Exactly solvable pieces for the spin-5/2 Heisenberg model on the square-hexagon-dodecagon lattice, J = (1, 1, 1)

Spins 5/2 sit on the infinite square-hexagon-dodecagon lattice (4.6.12). Its 2D cell has twelve sites (A1 to A12), and A10(−1,1) is A10 shifted by (−1,1) cells. Each cell's 18 bonds form three symmetry classes:
class 1, J₁ = 1: A1–A4, A2–A3, A5–A6, A7–A9, A8–A11, A10–A12 (making dimers)
class 2, J₂ = 1: A1–A2, A3–A4, A5–A11, A6–A8, A7–A10, A9–A12 (making dimers)
class 3, J₃ = 1: A1–A5, A2–A10(−1,1), A3–A8(0,1), A4–A9, A6–A7, A11–A12(−1,0) (making dimers)
H = Σ J Sᵢ·Sⱼ counts each bond once, with ħ = 1. Bound the ground-state energy per site, e.

Decimal bounds are rounded outwards (lower ones down, upper ones up). Gaps and percentages come from the printed numbers.

Let cₖ be the mean of ⟨S·S⟩ over class k. The classes have 1/2, 1/2 and 1/2 bonds per site, so e = (1/2)c₁ + (1/2)c₂ + (1/2)c₃. An operator inequality on a small piece, averaged over its symmetry copies, constrains c₁, c₂ and c₃ in any state. Minimizing e under such constraints gives a lower bound. A piece's sites are numbered as listed, and a sum of spins shares its letter with its quantum number.

Single bonds allow −35/4 ≤ c₁, c₂, c₃ ≤ 25/4, so e ≥ −105/8, with the optimum c = (−35/4, −35/4, −35/4).

Stars.
(a) On the three-arm star {A1, A2, A4, A5}, K = S₂+S₃+S₄ and T = S₁+K give S₁·K = (1/2)T(T+1) − (1/2)K(K+1) − 35/8, with minimum −85/4 at (K, T) = (15/2, 5) (next −75/4 at (13/2, 4), then −65/4 at (11/2, 3)). Its bonds 1–3 (class 1), 1–2 (class 2) and 1–4 (class 3) give c₁ + c₂ + c₃ ≥ −85/4, which the last optimum's −105/4 violates.
By (a), e = (1/2)(c₁ + c₂ + c₃) ≥ −85/8, now at c = (−25/4, −25/4, −35/4).

Complete multipartite pieces.
(b) On the square {A1, A3, A2, A4} (opposite corners first), K = S₁+S₂, L = S₃+S₄ and T = K+L give K·L = (1/2)T(T+1) − (1/2)L(L+1) − (1/2)K(K+1), with minimum −30 at (K, L, T) = (5, 5, 0) (next −29 at (5, 5, 1)). Its bonds 1–4, 2–3 (class 1) and 1–3, 2–4 (class 2) give 2c₁ + 2c₂ ≥ −30, which the last optimum's −25 satisfies.
They gain nothing, as c = (−25/4, −25/4, −35/4) still satisfies the one inequality kept for these pieces.

Trial states give upper bounds.
Put A2, A4, A5, A7, A8 and A12 down and A1, A3, A6, A9, A10 and A11 up in every cell. Then 6 of 6, 6 of 6 and 6 of 6 bonds are antiparallel, so c = (−25/4, −25/4, −25/4) and e ≤ −75/8 = −9.375.
On each antiparallel bond, with i up and j down, now apply exp(−2iθ SˣᵢSʸⱼ), and write s = sin θ, u = cos θ. These gates commute, and a partner of spin S shortens a site's mean spin by u^(2S). Summing 2S over a site's partners gives m = 15. With g = uᵐ⁻¹, a gated bond's ⟨S·S⟩ is multiplied by gᵢgⱼ + s(gᵢ + gⱼ):
  c₁ = −(25/4)u²⁸ − (25/2)su¹⁴
  c₂ = −(25/4)u²⁸ − (25/2)su¹⁴
  c₃ = −(25/4)u²⁸ − (25/2)su¹⁴
At s = 0.07, c ≈ (−6.6801, −6.6801, −6.6801) and e ≤ −10.0201.
Or isolate the squares {A1, A3, A2, A4}, {A5, A8, A6, A11} and {A7, A12, A9, A10}, repeated in every cell. Rotation-averaged ground states make all other bonds vanish. On {A1, A3, A2, A4}, the levels are those of (b). So e ≤ (−3 × 30)/12 = −15/2 = −7.5.

Each row keeps the pieces above it, except in the last column. Gaps run from the exact fractions above to the −10.0201 of the gated state, relative to its magnitude.
pieces added | inequalities kept for these pieces (the strongest for each left side) | e ≥ | gap | e ≥ from these and single bonds
single bonds | 6 | −13.1250 | 31% | −13.1250
stars | 4 | −10.6250 | 6.0% | −10.6250
complete multipartite pieces | 1 | −10.6250 | 6.0% | −11.8750
The last column also rests on:
  for complete multipartite pieces, e = (1/2)c₃ + (1/4)(2c₁ + 2c₂) ≥ −35/8 − 15/2 = −95/8
Of the inequalities kept in all rows together, three aren't printed above, as no bound in the table needs them.

So −10.6250 ≤ e ≤ −10.0201. With e ≤ −10.0201, the inequalities above force c₁ ≤ −2.540; c₂ ≤ −2.540; c₃ ≤ −5.040.

Varying J₂ alone also uses:
  c₁ + c₃ ≥ −15, from equal weights on the two-arm star {A1, A4, A5}
The bound is then a broken line:
J₂ | optimal c | e ≥
0 to 1 | (−25/4, −25/4, −35/4) | −15/2 − (25/8)J₂
1 to 2 | (−25/4, −35/4, −25/4) | −25/4 − (35/8)J₂